The transverse-field Ising model on an 8-site fragment of the body-centred cubic lattice, at Γ = 1

With Pauli matrices on 8 sites, H = C − Γ Σ Xᵢ and C = Σ J ZᵢZⱼ over 12 bonds:
J = 1 on 1–2, 1–3, 1–4, 1–5, 2–6, 2–7, 2–8, 3–6, 3–8, 4–7, 4–8, 5–8
Bound the lowest energy E₀.

Bounds are rounded outwards (lower ones down, upper ones up), and the values g(b) are rounded down before they are summed. Errors come from the printed bounds.

C is least, −12, in 2 configurations, such as {2,3,4,5} down. So −12 − 8×1 = −20 ≤ E₀ ≤ −12. Give each site half of its bonds' energy, of size at most ½Σ|J|. Xᵢ anticommutes with that, so E₀ ≥ −3×√(1² + 1²) − 2×√(1² + 1.5²) − 3×√(1² + 2²) ≥ −14.557.

No off-diagonal element is positive, so E₀ ≥ min Hψ/ψ over configurations, for any ψ > 0 (Barta). Take ψ = r^(C/2) with r = 0.682. If flipping site i raises C by 2bᵢ, then Hψ/ψ = Σ g(bᵢ) with g(b) = −b/2 − 0.682ᵇ, which is at least −2.217 at b = 4, −1.818 at 3, −1.466 at 2, −1.182 at 1, −1 at 0, −0.967 at −1, −1.15 at −2, −1.653 at −3, −2.623 at −4. The worst configuration at each value of C:
C | configurations | down spins of the worst | Hψ/ψ
−12 | 2 | {2,3,4,5} | 3g(4) + 2g(3) + 3g(2) ≥ −14.685
−8 | 6 | {2…6} | 2g(4) + g(3) + 3g(2) + g(1) + g(−2) ≥ −12.982
−6 | 8 | {2,3,5} | g(4) + g(3) + 4g(2) + g(0) + g(−3) ≥ −12.552
−4 | 22 | {3,4,5} | 2g(3) + 3g(2) + 2g(0) + g(−4) ≥ −12.657
−2 | 56 | {2,3} | g(4) + g(3) + g(2) + 3g(0) + g(−2) + g(−3) ≥ −11.304
0 | 68 | {1,6} | g(4) + g(2) + g(1) + 2g(0) + g(−1) + g(−2) + g(−4) ≥ −11.605
2 | 56 | {3,5} | g(3) + g(2) + 3g(0) + g(−2) + g(−3) + g(−4) ≥ −11.71
4 | 22 | {6,7} | 2g(2) + g(0) + 2g(−1) + g(−2) + 2g(−4) ≥ −12.262
6 | 8 | {3} | g(3) + g(0) + 4g(−2) + g(−3) + g(−4) ≥ −11.694
8 | 6 | {6} | g(2) + g(−1) + 3g(−2) + g(−3) + 2g(−4) ≥ −12.782
12 | 2 | {} | 3g(−2) + 2g(−3) + 3g(−4) ≥ −14.625
So Barta's bound is E₀ ≥ −14.685.

The eigenvector certifies −13.46135 ≤ E₀ ≤ −13.46134. It has mean X ≈ 0.37, and weight ≈ 0.74 on the 2 minima of C. Optimized Barta and Rayleigh bounds, with sizes counted after symmetry, and errors from that upper end relative to the 1.46134 that it gains below −12:
  log ψ ∝ C (1 parameter): −14.675 (83%) and −13.246 (15%)
  a weight per bond (5 parameters): −14.440 (67%) and −13.254 (14%)
  + ZᵢZⱼ at distance 2 (12 parameters): −13.660 (14%) and −13.393 (4.7%)
  + all ZᵢZⱼ (14 parameters): −13.606 (9.9%) and −13.405 (3.9%)
  + any function of each bᵢ (19 parameters): −13.496 (2.4%) and −13.4524 (0.61%)
Minimizing ⟨H⟩ subject only to ⟨O†O⟩ ≥ 0 needs no enumeration. It gives −13.677 (15%; 47 moments) with O spanned by 1 and single Paulis, −13.677 (15%; 82 moments) with bond ZZ too and −13.477 (1.1%; 361 moments, 0.1 s) with all bond strings.

The two simple lower bounds at other fields, each retuned:
Γ | anticommutation ≥ | r | Barta ≥ | E₀ ≤
0.25 | −12.19 | 0.47 | −12.26 | −12.09
3 | −27.02 | 0.853 | −27.04 | −25.16
10 | −80.97 | 0.9515 | −80.98 | −80.30